Onsager's bound for 12 line charges in a round harmonic trap

12 classical line charges (or point vortices) move in a plane: 6 of kind A (charge q = 1) and 6 of kind B (charge q = 6). A pair at distance r has the energy −qq′ ln r, and the trap gives each particle qρ²/2, where ρ is its distance from the centre. Enclose the lowest energy E₀.

Bounds are rounded outwards (lower ones down, upper ones up). Gaps come from the printed bounds.

Onsager's idea is to smear each charge over a disc of radius a. By Newton's theorem that can only lower the repulsions, and it adds the self-energy q²(1/8 − ½ ln a). The result is a charged fluid, whose energy is convex in its density, so it can't lie below the fluid's equilibrium.

The fluid. A layer that encloses the charge y balances at ρ² = y, and adds (y/2)(1 − ln y) per unit charge, whose integral is y²(3/8 − ¼ ln y). Here y runs from 0 to 42, so ρ runs from 0 to 6.4807 and the energy is −986.8123.

Smearing also raises a particle's trap energy by (1/4)qa². The two costs are least at a² = q, when the disc has the fluid's density, and then total q²(3/8 − ½ ln a). The table uses the unrounded a.
kind | a | cost each | cost in all
A | 1 | 0.375 | 2.2500
B | 2.4495 | −2.625835 | −15.7550
Subtracting (−13.5050) gives E₀ ≥ −973.308.

The best of 300 numerical descents gives −973.308 ≤ E₀ ≤ −972.380. Its particles lie at these ρ:
kind | fluid | crystal | 2a | median distance to the nearest particle of any kind
A | 0.00–6.48 | 6 at 5.53–5.70 | 2.00 | 3.25
B | 0.00–6.48 | 1 at 0.08, 5 at 4.38–4.41 | 4.90 | 3.26

Overlapping discs account for 10.5% of the gap (uncertified, from unrounded values): 1 AA pair within 2.00, the closest at 1.52 (0.8%); 10 AB pairs within 3.45, the closest at 3.00 (1.8%) and 5 BB pairs within 4.90, the closest at 4.32 (7.9%). The rest is the smeared crystal's energy above the fluid's. Relative to Σq² = 222, the gap is 0.42%. Other shapes, each at its best size, do no better:
smearing | lower bound | gap
hollow rings | −984.1 | 5.3%
Gaussian clouds | −977.60 | 2.4%
discs of one radius, 2.299 | −977.66 | 2.4%